The ground-state spin of Mn₁₂ as a 2×6 grid

All 12 sites are Mn³⁺ (s = 2). H = Σ J Sᵢ·Sⱼ over 16 bonds (model values, cm⁻¹):
J = 20 on 1–2, 1–7, 5–6, 6–12, 7–8, 11–12
J = 12 on 3–4, 3–9, 4–10, 9–10
J = −8 on 2–3, 2–8, 4–5, 5–11, 8–9, 10–11
Without diagonalizing, which total spin from 0 to 24 has the least energy E(S)? M is the total Sᶻ.

Bounds are rounded outwards (lower ones down, upper ones up). Differences and the percentage come from the printed bounds.

Lieb–Mattis fails on the loop 1–2–8–7–1, with its 3 antiferromagnetic bonds. A best collinear state turns 2, 3, 6, 7, 10, 11 down and frustrates 2–8, 5–11, for an energy −864 + 2×64 = −736 and |M| = 0.

S(A) sums the spins on the sites A, and a ⊗ b → c gives the sizes of two spins and of their sum. In a coupled state Sᵢ acts as gᵢS(A) (projection theorem), with g = 1 at first. Joining A to B adds the energy K times the product S(A)·S(B), where K = Σ J gᵢgⱼ over the bonds between them:
  Align S(2,7) to 4: g = 1/2.
  Align S(3,10) to 4: g = 1/2.
  Align S(4,5,8,9) to 8: g = 1/4, inner bonds −2×8×4 = −64.
  Align S(6,11) to 4: g = 1/2.
  S(6,11) with S₁₂, 4 ⊗ 2 → 2: product (6 − 20 − 6)/2 = −10, K = 2×20×(1/2) = 20, energy −200; g scales by (20 − 10)/6 = 5/3 and −2/3.
  S₁ with S(2,7), 2 ⊗ 4 → 2: product (6 − 6 − 20)/2 = −10, K = 2×20×(1/2) = 20, energy −200; g scales by (6 − 10)/6 = −2/3 and 5/3.
  S(1,2,7) with S(6,11,12), 2 ⊗ 2 → 4: product (20 − 6 − 6)/2 = 4, K = 0, energy 0; g scales by 1/2 and 1/2.
  S(1,2,6,7,11,12) with S(3,10), 4 ⊗ 4 → 8: product (72 − 20 − 20)/2 = 16, K = −2×8×(5/12)×(1/2) = −10/3, energy −160/3; g scales by 1/2 and 1/2.
  S(1,2,3,6,7,10,11,12) with S(4,5,8,9), 8 ⊗ 8 → 0: product (0 − 72 − 72)/2 = −72, K = −2×8×(5/24)×(1/4) + 4×12×(1/4)×(1/4) + 2×20×(5/24)×(1/4) = 4.25, energy −306.
So min E ≤ −64 − 2×200 − 160/3 − 306 = −2470/3, with S = 0. A matrix-product state certifies E(0) ≤ −875.41. Any sector with a lower bound above that is out.

Split H − 40M into solvable pieces, whose minima add up to a lower bound. M′ is a piece's own M:
  20 S₁·S₂ − 40M′ is least at 2 ⊗ 2 → 1: 20×(−5) − 40×1 = −140; likewise S₅·S₆, S₇·S₈ and S₁₁·S₁₂
  20 S₁·S₇ is least at 2 ⊗ 2 → 0: 20×(−6) = −120; likewise S₆·S₁₂
  −8 S₂·S₃ is least at 2 ⊗ 2 → 4: 8×(−4) = −32; likewise S₄·S₅, S₈·S₉ and S₁₀·S₁₁
  −8 S₂·S₈ is least at 2 ⊗ 2 → 4: 8×(−4) = −32; likewise S₅·S₁₁
  12 S(3,10)·S(4,9) − 40M′ is least at 4 ⊗ 4 → 3: 12×(−14) − 40×3 = −288
The pieces' fields total 40 on every site. The sum is −4×140 − 2×120 − 4×32 − 2×32 − 288 = −1280, so at M = S, E(S) ≥ −1280 + 40S. That reaches −875.41 at S ≈ 10.11, and excludes S ≥ 11.

A moment bound minimizes ⟨H⟩ requiring only ⟨O†O⟩ ≥ 0 for spin polynomials O of a given degree (at degree 3, scalars and vectors on connected sites), and that S² acts as S(S+1) in the moments used. Optimality adds two facts about a sector's lowest state: ⟨[H, Sᵢ·Sⱼ×Sₖ]⟩ = 0, and ⟨[O, [H, O]]⟩ ≥ 0 for O = Σ c Sᵢ·Sⱼ. Certified bounds on E(S) (costs are for S = 0), with a dash where one wasn't run:
S | multiplets | degree 1 (21 moments, <0.1 s) ≥ | degree 2 (612, 0.7 s) ≥ | + optimality (612, 1 s) ≥ | + degree 3 (2053, 8 s) ≥ | trial ≤
0 | 383,251 | −1104.01 | −879.71 | −878.53 | −875.85 | −875.41
1 | 1,106,886 | −1102.66 | −878.54 | −877.29 | −874.26 | −873.47
2 | 1,709,566 | −1099.78 | −875.65 | −874.30 | – | –
3 | 2,134,286 | −1095.00 | −870.44 | – | – | –
4 | 2,353,626 | −1087.83 | −862.09 | – | – | –
5 | 2,371,666 | −1077.75 | −849.85 | – | – | –
6 | 2,219,426 | −1064.23 | −833.12 | – | – | –
7 | 1,945,581 | −1046.79 | −811.50 | – | – | –
8 | 1,605,251 | −1025.03 | −784.70 | – | – | –
9 | 1,249,666 | −998.63 | −752.48 | – | – | –
10 | 918,786 | −967.32 | −714.63 | – | – | –
The spins not listed are already excluded.

Degree 1 removes none; degree 2 removes S = 3 to 10; optimality removes S = 2; degree 3 removes S = 1. E(0) is enclosed to 0.44 cm⁻¹ (0.050% of 875.41). So the ground state has S = 0, as the collinear state suggests. The lowest level of another spin lies between −874.3 + 875.41 = 1.11 and −873.47 + 875.85 = 2.38 cm⁻¹ higher.

Uncertified, symmetrized ⟨Sᵢ·Sⱼ⟩ at S = 0 in the last relaxation (trial state in brackets), for one bond of each symmetry class: −5.22 (−5.21) on 1–2, −4.28 (−4.28) on 1–7, 3.43 (3.44) on 2–3, −3.10 (−3.14) on 2–8, −4.75 (−4.74) on 3–4, −4.73 (−4.73) on 3–9.